Magnetization steps of spins 1 on a wheel of 10 with spokes to alternate sites

All 11 sites have spin s = 1. H = Σ J Sᵢ·Sⱼ over 15 bonds:
J = 1 on 1–2, 1–10, 1–11, 2–3, 3–4, 3–11, 4–5, 5–6, 5–11, 6–7, 7–8, 7–11, 8–9, 9–10, 9–11
Bound the lowest energy E(S) of each total spin. With M the total Sᶻ, which M are provably the ground state's in H − hM?

Bounds on E(S) are rounded outwards (lower ones down, upper ones up), and the largest ε is rounded up. Gaps, steps and percentages come from the printed numbers.

The polarized state has E(11) = 15×1 = 15. A magnon Σ uᵢS⁻ᵢ lowers this by ε if εuᵢ = Σⱼ J sⱼ(uᵢ − uⱼ). Here Σⱼ J sⱼ is 3 on {1,3,5,7,9}, 2 on {2,4,6,8,10} and 5 on {11}, which leads to ε(ε² − 10ε + 22)(ε⁴ − 10ε³ + 34ε² − 45ε + 19)² = 0. The largest ε is the top root of ε² − 10ε + 22, just under 6.7321. With each spin split into 2s spins 1/2, magnons are bosons whose hard cores and SᶻSᶻ repulsion (J > 0) only raise the energy, so E(11 − k) ≥ 15 − 6.7321k, and ε is the saturation field.

For S = 9, split H − (60/11)M into solvable pieces, whose minima add up to a lower bound. S(A) sums the spins on the sites A, and a ⊗ b → c gives the sizes of two spins and of their sum. M′ is a piece's own M:
  (3/11) S₁·S₂ − (6/11)M′ is least at 1 ⊗ 1 → 1: (3/11)×(−1) − (6/11)×1 = −9/11; likewise S₁·S₁₀, S₂·S₃, S₃·S₄, S₄·S₅, S₅·S₆, S₆·S₇, S₇·S₈, S₈·S₉ and S₉·S₁₀
  (8/11) S₁·S(2,10) − (24/11)M′ is least at 1 ⊗ 2 → 2: (8/11)×(−1) − (24/11)×2 = −56/11; likewise S₃·S(2,4), S₅·S(4,6), S₇·S(6,8) and S₉·S(8,10)
  (1/2) S₁₁·S(1,3) − (12/11)M′ is least at 1 ⊗ 2 → 2: (1/2)×(−1) − (12/11)×2 = −59/22; likewise S₁₁·S(1,9), S₁₁·S(3,5), S₁₁·S(5,7) and S₁₁·S(7,9)
Bonds in several pieces get their full J: 8/11 + 3/11 = 1 on 1–2; 2×1/2 = 1 on 1–11 (and bonds equivalent by symmetry). The pieces' fields total 24/11 + 2×12/11 + 2×6/11 = 60/11 on 1, 3, 5, 7, 9; 2×24/11 + 2×6/11 = 60/11 on 2, 4, 6, 8, 10; 5×12/11 = 60/11 on 11. The sum is −10×9/11 − 5×56/11 − 5×59/22 = −1035/22, so at M = S, E(S) ≥ −1035/22 + (60/11)S.

A moment bound minimizes ⟨H⟩ requiring only ⟨O†O⟩ ≥ 0 for spin polynomials O of a given degree (at degree 3, scalars and vectors on connected sites), and that S² acts as S(S+1) in the moments used. From degree 2 it also uses two facts about a sector's lowest state: ⟨[H, Sᵢ·Sⱼ×Sₖ]⟩ = 0, and ⟨[O, [H, O]]⟩ ≥ 0 for O = Σ c Sᵢ·Sⱼ. At S = 9 the sizes are 9 (<0.1 s), 189 (0.2 s) and 678 (0.8 s) moments. Certified bounds on E(S), with the pieces retuned for each S:
S | multiplets | magnons ≥ | pieces ≥ | degree 1 ≥ | degree 2 ≥ | degree 3 ≥ | trial ≤
10 | 10 | 8.267 | 8.181 | −5.194 | 8.193 | 8.267 | 8.268
9 | 55 | 1.535 | 2.045 | −9.897 | 2.512 | 2.674 | 2.685
8 | 209 | −5.197 | −3.250 | −14.075 | −2.043 | −1.781 | −1.722
7 | 605 | −11.929 | −8.286 | −17.756 | −6.000 | −5.708 | −5.625
6 | 1397 | −18.661 | −12.000 | −20.954 | −9.432 | −9.140 | −9.049
5 | 2640 | −25.393 | −15.334 | −23.681 | −12.364 | −12.095 | −12.001
4 | 4125 | −32.125 | −18.000 | −25.944 | −14.808 | −14.576 | −14.486
3 | 5313 | −38.857 | −20.000 | −27.750 | −16.765 | −16.580 | −16.500
2 | 5500 | −45.589 | −20.000 | −29.101 | −18.230 | −18.093 | −18.031
1 | 4213 | −52.321 | −20.000 | −30.001 | −19.164 | −19.082 | −19.063
0 | 1585 | −59.054 | −20.000 | −27.150 | −18.042 | −17.822 | −17.644

Relative to the spectrum's width, about 15 + 19.063 = 34.063, the worst gaps to the trial energies are 122% for magnons (at S = 0), 10% for pieces (at S = 4), 40% for degree 1 (at S = 10), 1.2% for degree 2 (at S = 0) and 0.52% for degree 3 (at S = 0).

M = S is lowest wherever its trial energy − hS is below the lower bound − hS′ of every other spin S′. That proves these steps below saturation:
  M = 1 between h = 0 and −18.093 + 19.063 = 0.97
  M = 2 between h = −18.031 + 19.082 = 1.051 and −16.58 + 18.031 = 1.451
  M = 3 between h = −16.5 + 18.093 = 1.593 and −14.576 + 16.5 = 1.924
  M = 4 between h = −14.486 + 16.58 = 2.094 and −12.095 + 14.486 = 2.391
  M = 5 between h = −12.001 + 14.576 = 2.575 and −9.14 + 12.001 = 2.861
  M = 6 between h = −9.049 + 12.095 = 3.046 and −5.708 + 9.049 = 3.341
  M = 7 between h = −5.625 + 9.14 = 3.515 and −1.781 + 5.625 = 3.844
  M = 8 between h = −1.722 + 5.708 = 3.986 and 2.674 + 1.722 = 4.396
  M = 9 between h = 2.685 + 1.781 = 4.466 and 8.267 − 2.685 = 5.582
  M = 10 between h = 8.268 − 2.674 = 5.594 and 15 − 8.268 = 6.732
The widest of these, at 10/11 of the full M, spans 17% of the saturation field. With the upper and lower bounds swapped, the same test shows that S = 0 is never lowest at any h ≥ 0. The graph is bipartite, so Lieb–Mattis gives S = 1 at h = 0 without any numerics.